The low levels of Be₂He₂H₂¹³⁺ as a piece of the face-centred cubic lattice

Nuclei 1–6, of charges 1, 4, 2, 1, 2, 4, are fixed at (0,2,1), (1,0,0), (1,1,1), (1,3,1), (2,2,1) and (3,2,2), in units of 0.6/√2. An electron in ℝ³, at distances r₁, …, r₆ from them, has H = −½Δ − 1/r₁ − 4/r₂ − 2/r₃ − 1/r₄ − 2/r₅ − 4/r₆ in atomic units. Which levels lie below −11.045, and in what order?

Bounds are rounded outwards (lower ones down, upper ones up). Gaps come from the printed bounds.

The point group C₂ makes the sites within {1,4}, {2,6} and {3,5} equivalent. Its 2 symmetry sectors are named here by a function that belongs to each, about the centroid, (s) being the invariant one. The second level of (s) is called 2(s). One s orbital on each of the 6 sites spans 3×(s) and 3×(z), and the 18 p orbitals span 9×(s) and 9×(z).

The table gives the distances Rᵢⱼ and, from their unrounded values, the potential of the other charges Zⱼ and ⟨H⟩ (rounded up) in each nucleus's own 1s orbital.
site | to 1 | to 2 | to 3 | to 4 | to 5 | to 6 | Σ Zⱼ/Rᵢⱼ | 1s energy
1 | 0 | 1.04 | 0.6 | 0.6 | 0.849 | 1.34 | 14.2 | −10.0
2 | 1.04 | 0 | 0.6 | 1.34 | 1.04 | 1.47 | 9.69 | −17.5
3 | 0.6 | 0.6 | 0 | 0.849 | 0.6 | 1.04 | 16.7 | −16.0

By Birman–Schwinger, the levels below −(4.7)²/2 are as many as the eigenvalues above 4.7 of Σ ZᵢPᵢₙ/n, where Zᵢ is site i's charge and Pᵢₙ projects on its shell n of Sturmians (hydrogen orbitals with exponent 4.7) in the inner product of −½Δ + 11.045. Past shell N, replacing 1/n by 0 can only lower that count, and by 1/(N+1) only raise it. The larger count is finite once 14/(N+1) < 4.7, from N = 2 on. Interval arithmetic gives these numbers of levels in each sector, and of states in all:
N | (s) | (z) | states | time
2 | 1–14 | 0–13 | 1–27 | 20 ms
3 | 1–4 | 1–3 | 2–7 | 30 ms
4 | 2–3 | 1–3 | 3–6 | 50 ms
6 | 3 | 2 | 5 | 0.2 s
So exactly 5 states, not counting spin, lie below −11.045.

Moving the exponent from 4.7 until a count changes encloses each level E.
level | N=4 (0.3 s) | N=6 (0.5 s) | N=9 (4.8 s) | functions | last gap/(−E)
1(s) | [−20.6, −18.0] | [−19.72, −19.04] | [−19.52, −19.30] | 855 | 1%
2(s) | [−16.4, −12.0] | [−15.4, −13.9] | [−14.94, −14.50] | 855 | 3%
3(s) | [−12.1, −9.4] | [−11.81, −11.38] | [−11.73, −11.62] | 855 | 0.9%
1(z) | [−19.9, −14.6] | [−18.5, −17.0] | [−18.09, −17.62] | 855 | 3%
2(z) | [−12.8, −10.8] | [−12.23, −11.83] | [−12.118, −12.023] | 855 | 0.8%
Of 6 pairs of levels in different sectors, these columns order 2, 6 and 6. N = 9 proves 1(s) < 1(z) < 2(s) < 2(z) < 3(s).

The first excitation, to 1(z), costs between 1.21 and 1.90.

With all lengths times 2, N = 9 gives 1(s) in [−13.8, −11.9], 1(z) in [−13.8, −11.9], 2(s) in [−10.58, −10.25], 2(z) in [−9.29, −8.88] and 3(s) in [−7.772, −7.687]. These enclosures don't show that any pair changes order.